Raising a lower bound a few pairs of Majorana operators at a time: one N–H σ bond and one lone pair of triazene with its N3–H6 bond stretched to 1.70 Å

Triazene (H₃N₃, SMILES NN=N, with its heavy atoms numbered from the left), with its N3–H6 bond stretched from 1.04 to 1.70 Å. We keep 4 electrons in 3 localized RHF/cc-pVDZ orbitals, and freeze the other 20. Filled in the mean field: 1 = σ(N3–H6), 2 = sp(N3). Empty: 3 = σ*(N3–H6).

Let a_p and b_p remove an up and a down electron from orbital p, and E_pq = a_p†a_q + b_p†b_q. Then H = Σ h_pq E_pq + ½ Σ (pq|rs) (E_pq E_rs − δ_qr E_ps) is defined by these rounded integrals, with h_pq = h_qp and (pq|rs) = (qp|rs) = (rs|pq). Any others are set to zero. That can drop small repulsion integrals. With that and the rounding, this H is only a model of the active space. Energies are in millihartree.
h11 = −1789, h22 = −2317, h33 = −1586, h12 = −152, h13 = −311, h23 = −62
(11|11) = 502, (11|22) = 433, (11|33) = 498, (22|22) = 782, (22|33) = 500, (33|33) = 536
(12|12) = 38, (13|13) = 169, (23|23) = 56
(11|12) = 37, (11|13) = 6, (11|23) = 38, (22|12) = −5, (22|13) = 175, (22|23) = −10, (33|12) = 25, (33|13) = 43, (33|23) = 28
(12|13) = 4, (12|23) = 45, (13|23) = −2

Number the spin orbitals so that c_p = a_p and c_(p+3) = b_p. Take the Majorana operators x_j = c_j† + c_j and w_j = c_j† − c_j, the second without its usual factor of i, to keep everything real. They all anticommute, and x_j† = x_j, w_j† = −w_j, x_j² = 1 and w_j² = −1. The occupation of spin orbital j is (1 − x_j w_j)/2. Then H is the average of this sum and its image under the exchange of up and down, j ↔ j + 3:
−3937.5 + 710.5 x1w1 + 110 x1w2 + 134 x1w3 − 110 w1x2 − 134 w1x3 + 1040 x2w2 + 17 x2w3 − 17 w2x3 + 432.5 x3w3 + 197.5 x1w1x2w2 + 17 x1w1x2w3 − 17 x1w1w2x3 + 164.5 x1w1x3w3 + 125.5 x1w1x4w4 + 18.5 x1w2x4w4 + 3 x1w3x4w4 − 18.5 w1x2x4w4 − 3 w1x3x4w4 + 216.5 x1w1x5w5 + 19 x1w1x5w6 − 19 x1w1w5x6 + 249 x1w1x6w6 + 65 x1x2w2w3 + 13.5 x1w2x3w3 + 9.5 x1w2x4w5 + 2 x1w3x4w5 − 19 x1w2w4x5 − 2 w1x3x4w5 − 2.5 x1w2x5w5 + 22.5 x1w2x5w6 − 22.5 x1w2w5x6 + 12.5 x1w2x6w6 + 42.25 x1w3x4w6 − 2 x1w3w4x5 − 84.5 x1w3w4x6 + 87.5 x1w3x5w5 − x1w3x5w6 + x1w3w5x6 + 21.5 x1w3x6w6 − 65 w1x2w2x3 − 13.5 w1x2x3w3 + 9.5 w1x2w4x5 + 2 w1x3w4x5 + 2.5 w1x2x5w5 − 22.5 w1x2x5w6 + 22.5 w1x2w5x6 − 12.5 w1x2x6w6 + 42.25 w1x3w4x6 − 87.5 w1x3x5w5 + w1x3x5w6 − w1x3w5x6 − 21.5 w1x3x6w6 + 222 x2w2x3w3 + 195.5 x2w2x5w5 − 5 x2w3x5w5 + 5 w2x3x5w5 + 250 x2w2x6w6 + 14 x2w3x5w6 − 28 x2w3w5x6 + 14 x2w3x6w6 + 14 w2x3w5x6 − 14 w2x3x6w6 + 134 x3w3x6w6

E₀ is the lowest energy of this finite-basis H for N↑ = 2 up and N↓ = 2 down electrons. ⟨H⟩ is linear in the moments, the expectation values of products of Majorana operators. As H is real, we can take the state to be real. Then products that are minus their own adjoint have moment zero, and so do those that change N↑ by an odd number. We also average the state over the exchange, so that images have the same moment. Minimizing ⟨H⟩ over all values of the moments that meet a chosen set of necessary conditions is a semidefinite program, and gives a lower bound (the moment or sum-of-squares hierarchy, or bootstrap).

The conditions that we impose are:
- Box bounds: every moment is within ±1.
- The square O†O has ⟨O†O⟩ ≥ 0 for every real combination O of the operators in a chosen basis, so that their moment matrix ⟨A†B⟩ is positive semidefinite. The basis can hold 1 and any product of two Majorana operators. The matrix has two blocks: mixed, for those that change N↑ by one, and same-spin, for the others. A moment enters the program when it first appears in H or in a condition, so a larger basis can bring new unknowns. So we test a candidate on the known part of its matrix, leaving out the operators whose products with it are new moments.
- Sum rules: ⟨(2N↑ − 4)P⟩ = ⟨(2N↓ − 4)P⟩ = 0 for every operator P that the basis can hold, where 2N↑ = 3 − x1w1 − x2w2 − x3w3 and 2N↓ = 3 − x4w4 − x5w5 − x6w6.

This H is small enough to diagonalize, so we do that first. To make a trial state, we take the main kets of the exact lowest state, and optimize and round their amplitudes. This trial state, which we don't normalize, gives an upper bound. Its kets give the occupations of the spin orbitals, whose creators stand in that order.
ψ = 100|110110⟩ − 25|011011⟩ − 4|101101⟩ − 4|011101⟩ − 4|101011⟩ + |101110⟩ − |011110⟩ + |110101⟩ − |110011⟩
Its energy is U ≈ −5316.133, and its correlation energy, counted from its first ket, is 44. By the gap we mean U minus the lower bound, and by a gain or loss a rise or fall of the lower bound. We also use E₀ to judge our progress and decide when to stop.

We start with these operators in the basis:
Block same-spin: 1
The bound is then −6346.

At each step we look for single operators or small groups that would rule out the current minimizer, and shortlist them, mainly by cheap estimates that use ψ. We try each candidate by solving again, and keep the one that raises the bound most per operator. Those that we show or work through are picked afterwards: the winner, and a sample that favours large gains and violations. Choices are made before rounding, and ties or very near ties are broken arbitrarily. Gains, losses and computed bounds follow from the rounded gaps, so a very small gain or loss shows as zero. Moments, matrix entries, weights and other diagnostics are each rounded from unrounded values, so they can disagree in the last digits, or show as zero when small. Numbers are computed in floating point unless they are called proved. Proved bounds are rounded outwards, and the windows between them come from the printed numbers, as do percentages. By the minimizer we mean the optimal moments, taken near their analytic centre if they aren't unique.

The dual solution is a certificate: it writes ⟨H⟩ as the bound plus nonnegative terms, such as weighted squares. A term's slack is its value in ψ, so the slacks add up to the gap and show where the bound, or ψ, falls short. In a tight certificate, an operator's square can therefore have a large weight only if the operator nearly annihilates ψ. A certificate's split into squares isn't unique, so squares that we quote in different places can come from different splits.

Step 1. The gap is 1030. We try 23 candidates, and show 12.
Terms with most slack, taking at most one from each block: 46(1 + ⟨x3w3x6w6⟩) has 92; 49(1 + ⟨x1w3x5w5⟩) has 50; 49(1 − ⟨w1x3x5w5⟩) has 50.
(a) The minimizer has ⟨x1w2⟩ = −1 (−0.02 in ψ; coefficient 110 in ⟨H⟩, counting every term with this moment), ⟨w1x2⟩ = 1 (0.02 in ψ; coefficient −110 in ⟨H⟩) and ⟨x1w1x2w2⟩ = 1. For O = x1w2 − w1x2 + 1,
⟨O†O⟩ = 3 − 2⟨x1w1x2w2⟩ + 2⟨x1w2⟩ − 2⟨w1x2⟩ = 3.00 − 2.00 − 2.00 − 2.00 = −3.00, against 1.2 in ψ.
Adding x1w2 and w1x2 would constrain ⟨x1w2⟩, ⟨w1x2⟩ and ⟨x1w1x2w2⟩, whose box-bound terms have slack 40 + 40 + 7 = 87. They gain 156, though neither helps alone.
(b) The minimizer has ⟨x1w2w4x5⟩ = 1 (−0.02 in ψ; coefficient −19 in ⟨H⟩) and ⟨w1x2w4x5⟩ = −1 (0.02 in ψ; coefficient 9.5 in ⟨H⟩). For O = x1w2 − w1x2 − w4x5 + 1,
⟨O†O⟩ = 4 − 2⟨x1w1x2w2⟩ − 2⟨x1w2w4x5⟩ + 2⟨x1w2⟩ + 2⟨w1x2w4x5⟩ − 4⟨w1x2⟩ = 4.00 − 2.00 − 2.00 − 2.00 − 2.00 − 4.00 = −8.00, against 2.2 in ψ.
Adding x1w2, w1x2 and w4x5 would constrain ⟨x1w2⟩, ⟨w1x2⟩, ⟨x1w2w4x5⟩, ⟨w1x2w4x5⟩ and ⟨x1w1x2w2⟩, whose box-bound terms have slack 40 + 40 + 19 + 10 + 7 = 116. They gain 176, though none of them helps alone.
Gains from other candidates: x1w1, w1x2 and x4w5 → 147; x1w2, w1x2 and x4w5 → 176; x1w2, x3w3 and x4w5 → 160; w1x2, x3w3 and w4x5 → 160; w1x2, x4w5 and w4x5 → 176; x3w3 and x6w6 → 147; x4w5 and w4x5 → 156; x4w5 and x6w6 → 156; w4x5 and x6w6 → 156; x3x6, x3w6 and w3x6 → 147.
We keep x1w2 and w1x2. To see why x1w2 and w1x2 go together, note that x1w2|110110⟩ = w1x2|110110⟩. So this ket of ψ is annihilated by x1w2 − w1x2. Its square averages to 0.25 in ψ, against 1.0 for x1w2 alone. The new certificate has x1w2 in the square of x1w2 − w1x2 + 0.28, with weight 150, and its cross terms with x1w2 supply 84 of the coefficient 110 of ⟨x1w2⟩ in ⟨H⟩.

Step 2. The gap is 874. We try 28 candidates, and show 10.
(a) The minimizer has ⟨x2w2x6w6⟩ = 1 (−0.88 in ψ), ⟨x2w2⟩ = −1 and ⟨x3w3⟩ = 0.96. For O = x3x5 + x3w5 − w3x5,
⟨O†O⟩ = 3 + 2⟨x2w2⟩ − 2⟨x3w3⟩ − 2⟨x2w2x6w6⟩ = 3.00 − 2.00 − 1.92 − 2.00 = −2.92, against 1.0 in ψ.
Adding x3x5, x3w5 and w3x5 would constrain ⟨x2w2x6w6⟩, whose box-bound term has slack 71. They gain 132.
(b) The minimizer has ⟨w1x2x5w5⟩ = −1 (−0.02 in ψ; coefficient 2.5 in ⟨H⟩), ⟨x1w1x2w3⟩ = −1 (0.02 in ψ; coefficient 17 in ⟨H⟩), ⟨x1w3x5w5⟩ = −1 (0.01 in ψ; coefficient 87.5 in ⟨H⟩), ⟨x1w1x2w2⟩ = 0.96 and ⟨x1w2x5w5⟩ = 1. For O = w1x2 + x5w5 − 0.8 x1w2 + 0.8 x1w3,
⟨O†O⟩ = 3.28 + 2⟨w1x2x5w5⟩ − 1.6⟨x1w1x2w2⟩ + 1.6⟨x1w1x2w3⟩ − 1.6⟨x1w2x5w5⟩ + 1.6⟨x1w3x5w5⟩ = 3.28 − 2.00 − 1.54 − 1.60 − 1.60 − 1.60 = −5.06, against 1.9 in ψ.
Adding x1w3 and x5w5 would constrain ⟨x1w3x5w5⟩, ⟨x1w3⟩, ⟨x1w2x5w5⟩, ⟨w1x2x5w5⟩ and ⟨x1w1x2w3⟩, whose box-bound terms have slack 50 + 15 + 15 + 15 + 5 = 100. They gain 176, and separately they gain 21 and 26.
Gains from other candidates: w1x3 and x5w5 → 176; w1w3 → 27; x2w2 → 12; x2x3 → 81; x4w5 → 20; x4w6 → 5; w4x6 → 5; x5w6 → 38.
We keep x1w3 and x5w5. The new certificate has x1w3 in the square of x5w5 + 0.61 x1w3 + 0.42 w1x2 + 1.44 + …, with weight 54, and its cross terms with x1w3 supply 66 of the coefficient 87.5 of ⟨x1w3x5w5⟩ in ⟨H⟩.

Step 3. The gap is 698. We try 30 candidates, and show 9.
(a) The minimizer has ⟨x2w2x5w5⟩ = −1 (0.99 in ψ) and ⟨x2w2⟩ = −1.00. For O = x2w2 + x5w5 + 1,
⟨O†O⟩ = 3 + 2⟨x2w2x5w5⟩ + 4⟨x2w2⟩ = 3.00 − 2.00 − 4.00 = −3.00, against 1.0 in ψ.
Adding x2w2 would constrain ⟨x2w2x5w5⟩, whose box-bound term has slack 138. It gains 158.
(b) The minimizer has ⟨x2w2x6w6⟩ = 1.00 (−0.88 in ψ) and ⟨x3w3⟩ = 0.92. For O = x3w3 − x5w5 − 1,
⟨O†O⟩ = 3 − 2⟨x2w2x6w6⟩ − 2⟨x3w3⟩ + 2⟨x2w2⟩ = 3.00 − 2.00 − 1.84 − 2.00 = −2.84, against 1.0 in ψ.
Adding x3w3 gains 177.
Gains from other candidates: x1w1 → 39; w1x3 → 72; x2w2, w4x5 and w5x6 → 241; w4x6 → 39; x5x6 → 11; x6w6 → 15; x2w5, w2x5 and w2w5 → 124.
We keep x3w3. Note that x3w3|110110⟩ = |110110⟩. So this ket of ψ is annihilated by x3w3 − 1. Its square averages to 0.25 in ψ, against 1.0 for x3w3 alone. The new certificate has x3w3 in the square of x5w5 − 0.92 x3w3 + 0.65 x1w2 + 1.95 + …, with weight 43.

In tables, O combines the new operators, and perhaps some already in the basis, so that its square has a negative average at the minimizer.

Step 4. The gap is 521. We try 29 candidates, and show 7.
The off-diagonal moments that lower the minimizer's energy most, relative to ψ, are ⟨w1x3x5w5⟩ = 1 (−0.01 in ψ; coefficient −87.5 in ⟨H⟩), ⟨x1w3w4x6⟩ = 1 (0.47 in ψ; coefficient −84.5 in ⟨H⟩), ⟨x1w3⟩ = −0.24 (−0.01 in ψ; coefficient 134 in ⟨H⟩) and ⟨w1x3⟩ = 0.24 (0.01 in ψ; coefficient −134 in ⟨H⟩).
add | O | ⟨O†O⟩ | in ψ | gain
w1x3 | x5w5 − 0.8 w1x3 + 0.8 | −1.2 | 0.69 | 41
x2w3 | x5w5 − 0.8 x2w3 + 0.8 | −1.2 | 0.68 | 24
x2w3, x4w5, w4x5 | x4w5 − w4x5 + 0.9 x1w2 − 0.8 w1x2 + 0.7 x2w3 | −9.3 | 1.1 | 117
x4w5 | x1w2 − w1x2 + x4w5 | −2.9 | 1.3 | 27
x5w6 | x1w2 − w1x2 + x5w6 | −2.9 | 1.3 | 42
x6w6 | x1w2 − w1x2 − x6w6 | −2.9 | 1.2 | 38
x1w4, w1x4, w1w4 | x1w4 + w1x4 + w1w4 | −3.0 | 1.5 | 21
We keep x5w6.

Step 5. The gap is 479. We try 29 candidates, and show 9.
(a) The minimizer has ⟨x1w1x6w6⟩ = 0.97 (−0.99 in ψ), ⟨x1w1⟩ = −1 and ⟨x3w3⟩ = 0.93. For O = x3w3 − x4w4 − 1,
⟨O†O⟩ = 3 − 2⟨x1w1x6w6⟩ − 2⟨x3w3⟩ + 2⟨x1w1⟩ = 3.00 − 1.94 − 1.86 − 2.00 = −2.80, against 1.5 in ψ.
Adding x4w4 would constrain ⟨x1w3x4w4⟩, ⟨x1w2x4w4⟩ and ⟨x1w1⟩, whose box-bound terms have slack 18 + 4 + 2 = 24. It gains 46.
(b) The minimizer has ⟨x1w3x4w5⟩ = −1 (0.00 in ψ; coefficient 2 in ⟨H⟩), ⟨x1w3w4x5⟩ = 1 (0.00 in ψ; coefficient −2 in ⟨H⟩) and ⟨x1w1x2w2⟩ = 0.93. For O = x1w2 − w1x2 + x4w6,
⟨O†O⟩ = 3 − 2⟨x1w1x2w2⟩ + 2⟨x1w3x4w5⟩ − 2⟨x1w3w4x5⟩ = 3.00 − 1.86 − 2.00 − 2.00 = −2.86, against 1.3 in ψ.
Adding x4w6 would constrain ⟨x1w3x4w6⟩, ⟨x1w3x4w5⟩ and ⟨x1w3w4x5⟩, whose box-bound terms have slack 22 + 2 + 2 = 26. It gains 27.
Gains from other candidates: x1w1 → 28; w1x3 → 37; w2x3 → 30; w2x3, x4w5 and w4x5 → 124; w5x6 → 38; x6w6 → 46; x1w4, w1x4 and w1w4 → 21.
We keep x4w4. Note that x4w4|110110⟩ = x5w5|110110⟩. So this ket of ψ is annihilated by x4w4 − x5w5. Its square averages to 0.25 in ψ, against 1.0 for x4w4 alone. The new certificate has x4w4 in the square of x5w5 − 0.96 x4w4 + 0.57 x1w3 − 0.18 x1w2 + …, with weight 17, and its cross terms with x4w4 supply 6.0 of the coefficient 18.5 of ⟨x1w2x4w4⟩ in ⟨H⟩.

Step 6. The gap is 433. We try 28 candidates, and show 7.
Terms with most slack: 66(1 − ⟨w1x3x5w5⟩) has 67; 85(1 − ⟨x1w3w4x6⟩) has 45.
add | O | ⟨O†O⟩ | in ψ | gain
w1x3 | w1x3 + x4w4 − x5w5 | −2.8 | 1.2 | 65
w2x3 | w2x3 − x4w4 + x5w5 | −2.8 | 1.2 | 38
x4w5 | x1w2 − w1x2 + x4w5 | −2.8 | 1.3 | 22
x4w6 | x1w2 − w1x2 + x4w6 | −2.8 | 1.3 | 17
w4x6 | x1w2 − w1x2 − w4x6 | −2.8 | 1.3 | 26
w5x6 | x1w2 − w1x2 − w5x6 | −2.8 | 1.3 | 37
x1x4, w1x4, x2w5 | w1x4 + 0.7 x1x4 + 0.7 x2w5 | −0.76 | 0.78 | 11
We keep w1x3.

Step 7. The gap is 368. We try 27 candidates, and show 10.
Off the diagonal, the energy is lowered most by ⟨x1w3x5w5⟩ = −0.51 (0.01 in ψ; coefficient 87.5 in ⟨H⟩), ⟨w1x3x5w5⟩ = 0.51 (−0.01 in ψ; coefficient −87.5 in ⟨H⟩) and ⟨x1w3w4x6⟩ = 1 (0.47 in ψ; coefficient −84.5 in ⟨H⟩).
add | O | ⟨O†O⟩ | in ψ | gain
x1w1 | x1w1 + 0.8 x5w6 + 0.7 x3w3 | −0.90 | 0.75 | 37
x1x2 | w1x2 + 0.6 x1x2 − 0.4 x1w2 − 0.3 x5w6 | −0.082 | 0.33 | 2
x2w2 | x2w2 − 0.8 x4w4 − 0.8 x5w6 | −1.2 | 0.86 | 37
w2x3 | w2x3 − x4w4 + x5w5 | −2.7 | 1.2 | 31
w2x3, x4w5, w4x5 | x4w5 − w4x5 + 0.9 x1w2 − 0.9 w1x2 − 0.6 w2x3 | −8.7 | 1.0 | 114
x4w6 | x1w2 − w1x2 + x4w6 | −2.7 | 1.3 | 44
w4x6 | x1w2 − w1x2 − w4x6 | −2.7 | 1.3 | 44
w5x6 | x1w2 − w1x2 − w5x6 | −2.7 | 1.3 | 36
w5w6 | x5w6 + 0.8 x1w3 + 0.8 w5w6 + 0.7 x5w5 + 0.5 x3w3 | −0.70 | 1.0 | 7
x1x4, w1x4, x2w5 | w1x4 + 0.7 x1x4 + 0.7 x2w5 | −0.82 | 0.78 | 14
We keep x4w6.

Step 8. The gap is 324. We try 26 candidates, and show 8.
Terms with most slack: the square of x4w6 + 0.81 x5w5 − 0.7 w1x3 + 0.6 + … with weight 59 has 70; 28(1 − ⟨x2w3w5x6⟩) has 26.
(a) The minimizer has ⟨x1w1w5x6⟩ = 1 (−0.02 in ψ; coefficient −19 in ⟨H⟩), ⟨w2x3x5w5⟩ = −1 (−0.02 in ψ; coefficient 5 in ⟨H⟩) and ⟨x1w1x2w2⟩ = 0.93. For O = w2x3 − x4w4 + x5w5,
⟨O†O⟩ = 3 − 2⟨x1w1w5x6⟩ + 2⟨w2x3x5w5⟩ − 2⟨x1w1x2w2⟩ = 3.00 − 2.00 − 2.00 − 1.86 = −2.86, against 1.2 in ψ.
Adding w2x3 would constrain ⟨x2w3w5x6⟩, ⟨w2x3x5w5⟩, ⟨x1w1w5x6⟩ and ⟨x1w3w5x6⟩, whose box-bound terms have slack 26 + 19 + 5 + 1 = 51. It gains 31.
(b) The minimizer has ⟨x1w3w4x6⟩ = 0.98 (0.47 in ψ; coefficient −84.5 in ⟨H⟩) and ⟨x1w1⟩ = −0.96. For O = w1x3 + 0.7 x1x3 − 0.7 x4w6,
⟨O†O⟩ = 1.98 + 1.4⟨x1w1⟩ − 1.4⟨x1w3w4x6⟩ = 1.98 − 1.34 − 1.37 = −0.73, against 0.093 in ψ.
Adding x1x3 gains 50.
Gains from other candidates: w1w3 → 48; x4w5 and w4x5 → 42; x4x6 → 37; w4x5 → 21; w4w6 → 48; x1x5, x1w5 and w2w4 → 13.
We keep x1x3. Note that x1x3|110110⟩ = −w1x3|110110⟩. So this ket of ψ is annihilated by x1x3 + w1x3. Its square averages to 0.24 in ψ, against 1.0 for x1x3 alone. The new certificate has x1x3 in the square of x4w6 + 0.95 x5w5 − 0.91 w1x3 − 0.78 x1x3 + …, with weight 46.

Step 9. The gap is 273.6. We try 25 candidates, and show 9.
Off the diagonal, the energy is lowered most by ⟨x2w3w5x6⟩ = 1 (0.07 in ψ; coefficient −28 in ⟨H⟩), ⟨x1w3w4x6⟩ = 0.77 (0.47 in ψ; coefficient −84.5 in ⟨H⟩) and ⟨x1w2⟩ = −0.23 (−0.02 in ψ; coefficient 110 in ⟨H⟩).
add | O | ⟨O†O⟩ | in ψ | gain
x1w1 | x1w1 + 0.6 x5w6 + 0.5 x3w3 − 0.5 x5w5 | −1.2 | 0.44 | 65.1
x2w2 | x2w2 − 0.7 x4w4 − 0.7 x5w6 | −0.94 | 0.74 | 65.1
x2w3, w2x3, w4x5 | w2x3 − x4w4 + x5w5 − 0.7 x2w3 + 0.6 w4x5 | −4.6 | 3.3 | 109.0
w2x3 | w2x3 − 0.8 x4w4 + 0.8 x5w5 | −1.6 | 1.2 | 33.4
x4w5, w4x5 | x1w2 − w1x2 + x4w5 − w4x5 | −6.0 | 0.68 | 49.8
w4x5 | w4x5 − 0.8 x1w2 + 0.8 w1x2 | −1.6 | 1.2 | 21.5
w4w6 | x4w6 − 0.8 w1x3 + 0.6 w4w6 + 0.2 x3w3 + 0.2 x5w6 | −0.028 | 0.28 | 4.8
w5x6 | w5x6 − 0.8 x1w2 + 0.8 w1x2 | −1.6 | 1.2 | 37.0
w1x5, w1w5, x2x4 | w1w5 + 0.7 w1x5 + 0.7 x2x4 | −0.70 | 0.62 | 10.7
We keep x1w1. Note that x1w1|110110⟩ = −x3w3|110110⟩. So this ket of ψ is annihilated by x1w1 + x3w3. Its square averages to 0.012 in ψ, against 1.0 for x1w1 alone. The new certificate has x1w1 in the square of x3w3 + 0.96 x1w1 − 0.35 x5w5 + 0.32 x1x3 + …, with weight 140, and its cross terms with x1w1 supply −85 of the coefficient −134 of ⟨w1x3⟩ in ⟨H⟩.

Step 10. The gap is 208.5. We try 23 candidates, and show 9.
Terms with most slack: 28(1 − ⟨x2w3w5x6⟩) has 26; 23(1 − ⟨x1w2w5x6⟩) has 23.
add | O | ⟨O†O⟩ | in ψ | gain
x2x3, x2w3 | x2w3 + 0.8 x5w6 − 0.6 x2x3 | −0.62 | 0.83 | 16.3
x2w3, w2w3 | x2w3 + 0.7 w2w3 + 0.7 x5w6 | −0.79 | 0.48 | 19.4
w2x3 | w2x3 − x4w4 + x5w5 | −2.7 | 1.2 | 33.1
x4w5 | x1w2 − w1x2 + x4w5 | −2.7 | 1.3 | 20.9
x4w5, w4x5 | x1w2 − w1x2 + x4w5 − w4x5 | −7.4 | 0.68 | 41.4
w4x5 | x1w2 − w1x2 − w4x5 | −2.7 | 1.3 | 20.8
w4x6 | x1w2 − w1x2 − w4x6 | −2.7 | 1.3 | 24.0
w5x6 | x1w2 − w1x2 − w5x6 | −2.7 | 1.3 | 55.4
w1x4, x2w5, w2w5 | x2w5 + 0.7 w1x4 + 0.7 w2w5 | −0.79 | 0.62 | 14.8
We keep w5x6. The new certificate has w5x6 in the square of x1w1 + 0.94 x1w2 − 0.94 w1x2 − 0.35 w5x6 + …, with weight 34, and its cross terms with w5x6 supply all of the coefficient −22.5 of ⟨x1w2w5x6⟩ in ⟨H⟩.

Steps 11 to 15, showing only what we keep:
step | gap | add | O | ⟨O†O⟩ | in ψ | gain
11 | 153.1 | x2w3, w2w3 | x2w3 + 0.7 w2w3 + 0.7 x5w6 | −0.78 | 0.48 | 50.1
12 | 103.0 | x4w5, w4x5 | x1w2 − w1x2 + x4w5 − w4x5 | −7.3 | 0.68 | 51.5
13 | 51.5 | w4x6 | w1x3 + 0.8 w4x6 + 0.7 x1x3 | −0.68 | 0.15 | 21.7
14 | 29.78 | w2x3 | w2x3 + w5x6 − 0.6 w2w3 + 0.5 x5w6 | −1.0 | 0.61 | 12.56
15 | 17.22 | x2x3 | w2x3 + 0.9 x2x3 + 0.4 w5x6 | −0.14 | 0.12 | 3.18

Step 16. The gap is 14.04. We try 6 candidates.
Off the diagonal, the energy is lowered most by ⟨x1w3w4x6⟩ = 0.52 (0.47 in ψ; coefficient −84.5 in ⟨H⟩), ⟨x2w3w5x6⟩ = 0.22 (0.07 in ψ; coefficient −28 in ⟨H⟩), ⟨x1w3x4w6⟩ = −0.55 (−0.47 in ψ; coefficient 42.25 in ⟨H⟩) and ⟨x1w2⟩ = −0.051 (−0.022 in ψ; coefficient 110 in ⟨H⟩).
Gains from some candidates: x1x2 → 0.41; w1w2 → 0.48; w1w3 → 0.57; x4x5 → 0.26; w4w5 → 0.25; w4w6 → 0.56.
A larger group can help where its members can't. So when progress is slow, we may also add many of a block's operators at once, and repeatedly drop those that the certificate needs least. Of the groups along the way that are small enough for one step (never over 14) and keep over 15% of the gain that the pruning starts with, we take the one that gains most per operator. Blocks that lack fewer than four operators are left out. A dash means that the operators added gain too little to be worth pruning, or that pruning left no such group.
block | missing operators | gain from all | group left by pruning | its gain | per operator
same-spin | 11 | 3.50 | w1w2, x4x5, w4w6, x6w6 | 3.20 | 0.80
mixed | 36 | 14.02 | x1x4, x1w4, w1x4, w1w4, x2x5, x2w5, w2x5, w2w5, x3x6, w3x5, w3w5, w3w6 | 11.28 | 0.94
We keep x1x4, x1w4, w1x4, w1w4, x2x5, x2w5, w2x5, w2w5, x3x6, w3x5, w3w5 and w3w6.

With 31 operators added, the bound is −5318.894 and the gap is 2.761. We stop here to keep the program small.

Gains from completing one block: same-spin → 1.761; mixed → 2.739.
Putting every allowed operator into the basis would leave a gap of 0.022.

The sum-of-squares certificate for the conditions that we chose, rounded to rational numbers and verified in exact arithmetic, proves E₀ ≥ −5318.895. These are some of its main squares:
weight | operator | slack
101 | x1x3 + 0.71 w1x3 − 0.59 x5w5 − 0.5 + … | 0.62
86 | w2w3 + 0.99 x2w3 + 0.22 x5w5 + 0.36 + … | 1.23
61 | x2x5 + 0.7 x2w5 + 0.67 w2x5 − 0.48 w3w5 + … | 0.39
22 | w2w5 + 0.89 x2w5 + 0.33 x3x6 + 0.28 w1x4 + … | 0.25
20 | x1x4 + 0.68 x1w4 + 0.66 w3w6 + 0.42 w1x4 + … | 0.11
15 | w1w4 + 0.77 x3x6 + 0.56 w1x4 + 0.32 x1w4 + … | 0.10

With the trial state, we have proved −5318.895 ≤ E₀ ≤ −5316.132, a window of 2.763, or 6.3% of ψ's correlation energy. Our earlier diagonalization gave E₀ ≈ −5316.155, so the lower bound is off by 2.740 and the upper by 0.023.